A moment bootstrap for the Hubbard model on the kagome lattice at n = 1

Spin-½ electrons move on an infinite two-dimensional lattice with sites A, B and C in each cell. Each cell's bonds, with the far end's cell offset in brackets, are A–B, A–C, B–C, B–A(1,0), C–A(0,1), B–C(1,−1). Each site has four bonds.

  H = −Σ_bonds t T_ij + Σ_sites U d_i,

with T_ij = Σ_σ (c†_iσ c_jσ + h.c.), n_i = n_i↑ + n_i↓ and d_i = n_i↑ n_i↓. Here t = 1 and U = 10. There is n = 1 electron per site, and e is the ground-state energy per site. Which families of operators raise the lower bound on e most?

Bounds on e are rounded outwards (lower ones down, upper ones up). Gaps and percentages come from the rounded bounds.

For any operators O_a, the matrix ⟨O_a† O_b⟩ is positive semidefinite. The expectation values (moments) of a ground state averaged over the symmetries of H obey this. So the least energy of all symmetric moments that do, and that have the given density, is a lower bound, which a sum of squares certifies. Sites are named by position, so B10 is site B of cell (1,0). The equation of motion
  [c↑(A11), H] = −[c↑(B01) + c↑(C10) + c↑(B11) + c↑(C11)] + 10 n↓(A11) c↑(A11)
suggests which O to try.

Positive density matrices on single bonds, kept throughout, give e ≥ −2.2170. At that optimum the amplitudes g = ⟨c†_i↑ c_j↑⟩ around a site have Σg² = 4 × 0.424² ≈ 0.719, above Pauli's limit ⟨n↑⟩(1 − ⟨n↑⟩) = 0.500 × 0.500 ≈ 0.250. Operators are taken from windows: those of radius 0 to 2, counted in bonds, around the sites A00 B00 hold 2, 7 and 17 sites. Taking as O every c_i and c†_i in the largest window gives −1.5218. That optimum has Σg² = 4 × 0.223² ≈ 0.199. The site is empty, spin up, spin down or doubly occupied with probabilities 0.0263, 0.4737, 0.4737 and 0.0263, for which Cauchy–Schwarz allows 0.4737(√0.0263 + √0.0263)² ≈ 0.050, so no state has these moments. Adding b_iσ = (2n_i,−σ − 1)c_iσ gives −0.6577. With windows of radius 0, 1 and 2 this bound is −2.2170, −0.6788 and −0.6577.

Upper bounds come from trial states. Uncorrelated sites, filled at random so as to minimize just the on-site terms, have energy 0. A Hartree–Fock state (local spins up to 0.47, hardly any net spin) gives e ≤ −0.2963. Separate strips holding 8/9 of the bonds, in matrix-product states of bond dimension 120, give e ≤ −0.3386. A gap is the distance from a lower bound to −0.3386, relative to the energy 0.3386 gained over the uncorrelated sites.

Each round now tries every remaining family and keeps the best. One-site operators fill the window of radius 2, and the others that of radius 1, which has 9 bonds. Here a pair i, j is a bond; a triple i, j, k is any three connected sites; l is two bonds from i; ñ_i = n_i − 1; S is the spin. Adjoints and all spin components are included. The 3-site ρ is the density matrix of the sites A00 B00 C00, A01 B01 C10 and A00 B00 A10. A ground state also has ⟨[H, O]⟩ = 0, which is tried for number-conserving O of low degree whose equation needs no new moments. Trials above a size limit were skipped. Each entry is the rise of the rounded lower bound, in percent of the distance 0.3191 from −0.6577 to the upper bound, and 0 stands for anything under 0.05.
family | new moments at first | round 1 | round 2 | round 3 | round 4 | round 5 | round 6
{n_i, n_i², S_i, c†_i c_j} | 149 | 1.1 | 0 | 0 | 0 | 0 | 0
{c_i c_i, c_i c_j} | 53 | 0 | 0 | 0 | 0 | 0 | 0
ñ_i c_j | 105 | 14.6 | 1.0 | 0.2 | 0.4 | 0.3 | kept
S_i c_j | 132 | 51.7 | kept | kept | kept | kept | kept
c†_i c_j c_j | 106 | 2.2 | 0.3 | 0.3 | 0.3 | 0.3 | 0.3
S_i S_j | 29 | 0 | 0 | 1.2 | 0 | 0 | 0
S_i b_j | 132 | 37.0 | 10.6 | kept | kept | kept | kept
c†_i c_j c_k | 793 | 7.0 | 2.1 | not tried | not tried | not tried | not tried
S_i c_l | 175 | 2.7 | 3.0 | 2.8 | 1.3 | kept | kept
3-site ρ | 114 | 5.3 | 0.4 | 2.9 | kept | kept | kept
⟨[H, O]⟩ = 0 | 0 | 0 | 0 | 0 | 0 | 0 | 0
Once S_i b_j is in, the gain from 3-site ρ grows from 0.4% to 2.9%. Once S_i b_j is in, the gain from S_i S_j grows from 0% to 1.2%. Most of what S_i b_j offered in round 1 is also supplied by S_i c_j. Most of what ñ_i c_j offered in round 1 is also supplied by S_i c_j.

In the ladder each row adds to those above it. The last columns are some uncertified means at one optimum. Sums and limits use their unrounded values.
added | moments | largest matrix | seconds for this solve alone | lower bound | gap | d_i | T_ij | S_i·S_j | Σg² | its Cauchy–Schwarz limit
bonds only | 10 | 4 | <0.1 | −2.2170 | 555% | 0.118 | 1.696 | −0.574 | 0.719 | 0.180
c_i | 23 | 17 | <0.1 | −1.5218 | 349% | 0.026 | 0.892 | −0.711 | 0.199 | 0.050
b_i | 53 | 34 | <0.1 | −0.6577 | 94% | 0.047 | 0.562 | −0.528 | 0.079 | 0.085
S_i c_j | 185 | 52 | <0.1 | −0.4926 | 45% | 0.050 | 0.495 | −0.231 | 0.061 | 0.090
S_i b_j | 403 | 70 | 0.5 | −0.4589 | 36% | 0.050 | 0.480 | −0.233 | 0.058 | 0.090
3-site ρ | 483 | 70 | 0.4 | −0.4496 | 33% | 0.051 | 0.481 | −0.217 | 0.058 | 0.092
S_i c_l | 775 | 86 | 1 | −0.4454 | 32% | 0.050 | 0.475 | −0.216 | 0.056 | 0.091
ñ_i c_j | 997 | 104 | 2 | −0.4445 | 31% | 0.050 | 0.474 | −0.216 | 0.056 | 0.090
c†_i c_j c_j | 1261 | 122 | 3 | −0.4435 | 31% | 0.050 | 0.471 | −0.216 | 0.055 | 0.090
A spin with four neighbours has Σ_j S_i·S_j ≥ −1.5. In the row 'b_i', a site holds a spin with probability 0.906, which allows −1.359, yet the sum is −2.111. The later rows respect this to 0.01.

From the bound −0.4435 after round 6, leaving out c_i costs 0.0960; b_i costs 0.0958; S_i c_j costs 0.0487; S_i b_j costs 0.0276; 3-site ρ costs 0.0045; S_i c_l costs 0.0036; ñ_i c_j costs 0.0010; c†_i c_j c_j costs 0.0010.

The gap 0.1049 of the best bound splits among the terms of H by the difference of their uncertified means:
term | coefficient per site | mean in the bound | in the best trial state | part of the gap
d_i | 10 | 0.0498 | 0.0323 | −0.175
T_ij | −2 | 0.4709 | 0.3310 | 0.280

Result: −0.4435 ≤ e ≤ −0.3386, a gap of 31%. The best mean-field energy found, −0.2963, is too high by 0.0423 to 0.1472.